Lower bounds from smaller clusters, for charges (+1, −1, −2, +2) of masses (10, 10, 1.5, 1)

Four point charges move in continuous three-dimensional space, with H = Σ pᵢ²/2mᵢ + Σᵢ<ⱼ qᵢqⱼ/rᵢⱼ and ħ = 1. Particles 1 to 4 have charges +1, −1, −2, +2 and masses 10, 10, 1.5, 1. E is the bottom of the spectrum, at zero total momentum. Labels such as 12 name groups of particles. Bound E by splitting H.

Bounds are rounded outwards (lower ones down, upper ones up). Gaps, and percentages of them, come from the printed numbers.

If H is split into pieces, E is at least the sum of their ground energies. An attraction −g/r with kinetic energy νk²/2, where the momentum k is conjugate to the separation, has the ground energy −g²/(2ν). An isolated pair has ν = 1/mᵢ + 1/mⱼ:
attracting pairs | g | ν | energy alone
12 | 1 | 0.2 | −2.5
13 | 2 | 23/30 | −60/23
24 | 2 | 1.1 | −20/11
34 | 4 | 5/3 | −4.8

Drop the repulsions (14, 23) and divide each particle's kinetic energy equally among its attractions. Rounded down, the pairs get ν₁₂ = 0.1; ν₁₃ = 0.3833; ν₂₄ = 0.55; ν₃₄ = 5/6, so E ≥ −½[1/0.1 + 4/0.3833 + 4/0.55 + 16/(5/6)] ≥ −23.455. Better, particle 1 gives all to 12; 2 gives all to 12; 3 gives 0.62 to 13 and 0.38 to 34; 4 gives 0.42 to 24 and 0.58 to 34. Then ν₁₂ = 0.2; ν₁₃ = 0.4133; ν₂₄ = 0.42; ν₃₄ = 5/6, and E ≥ −½[1/0.2 + 4/0.4133 + 4/0.42 + 16/(5/6)] ≥ −21.702.

At zero total momentum p₁ can be eliminated, and any combination Σcₙpₙ with cⱼ − cᵢ = 1 (and c₁ = 0) is conjugate to the separation of i and j. A semidefinite program picks
k₁₂ = p₂ + 0.37p₃ + 0.55p₄, ν₁₂ = 0.1706
k₁₃ = 0.15p₂ + p₃ + 0.46p₄, ν₁₃ = 0.527
k₂₄ = −0.14p₂ + 0.23p₃ + 0.86p₄, ν₂₄ = 0.603
k₃₄ = 0.05p₂ − 0.38p₃ + 0.62p₄, ν₃₄ = 1.264
To three decimals, Σνk² is 0.197p₂² + 0.765p₃² + 1.095p₄² + 0.197p₂·p₃ + 0.194p₂·p₄ + 0.197p₃·p₄, and twice the kinetic energy is 0.2p₂² + 0.767p₃² + 1.1p₄² + 0.2p₂·p₃ + 0.2p₂·p₄ + 0.2p₃·p₄. Unrounded, the latter minus the former is positive semidefinite. So E ≥ −½[1/0.1706 + 4/0.527 + 4/0.603 + 16/1.264] ≥ −16.372.

A triple can also keep part of a repulsion. Each takes a positive part of the kinetic form, which fixes its three ν (rounded here, with their shares of the isolated values; the rest of each is spent in triples that lack that pair). Its energy is at least inf (hφ)/φ for its Hamiltonian h and any φ > 0 (Barta). Here log φ is a polynomial of 255 terms in compactified distances, and Bernstein expansions verify the infimum. With optimized shares:
123: potential −0.55/r₁₂ − 0.8/r₁₃ + 0.76/r₂₃, with ν₁₂ = 0.1082 (54%), ν₁₃ = 0.2218 (29%), ν₂₃ = 0.0731 (9.5%). Its pair 13 alone would have −1.443, and the triple is above −1.4545.
124: potential −0.45/r₁₂ − 0.72/r₂₄ + 0.68/r₁₄, with ν₁₂ = 0.09082 (45%), ν₂₄ = 0.22421 (20%), ν₁₄ = 0.05716 (5.2%). Its pair 24 alone would have −1.156, and the triple is above −1.1728.
134: potential −1.2/r₁₃ − 2/r₃₄ + 1.32/r₁₄, with ν₁₃ = 0.4909 (64%), ν₃₄ = 0.7969 (48%), ν₁₄ = 0.1319 (12%). Its pair 34 alone would have −2.510, and the triple is above −2.5214.
234: potential −1.28/r₂₄ − 2/r₃₄ + 1.24/r₂₃, with ν₂₄ = 0.7171 (65%), ν₃₄ = 0.8568 (51%), ν₂₃ = 0.0412 (5.4%). Its pair 34 alone would have −2.334, and the triple is above −2.4630.
So E ≥ −1.4545 − 1.1728 − 2.5214 − 2.4630 ≥ −7.612.

From above, the separately calculated fragments 12 + 34 give E ≤ −7.300, which 200 correlated Gaussians don't improve. Relative to that energy:
pieces | E ≥ | gap | seconds
pairs, equal shares | −23.455 | 221% | –
pairs, tuned shares | −21.702 | 197% | –
pairs, mixed momenta | −16.372 | 124% | 0.03
triples | −7.612 | 4.3% | 140
Thus −7.612 ≤ E ≤ −7.300, from the row for triples. Triples close 97% of the gap that pairs leave.

The rest is uncertified. The triples' own trial energies add up to −7.563, so up to about 16% of their gap comes from bounding them, and the rest from the splitting. With the repulsions dropped, the best triples would give about −15.8. The last column is the loss, relative to |E|, of the best splitting without that triple and its copies.
triple | loss without it
123 | 5.3%
124 | 3.4%
134 | 26%
234 | 25%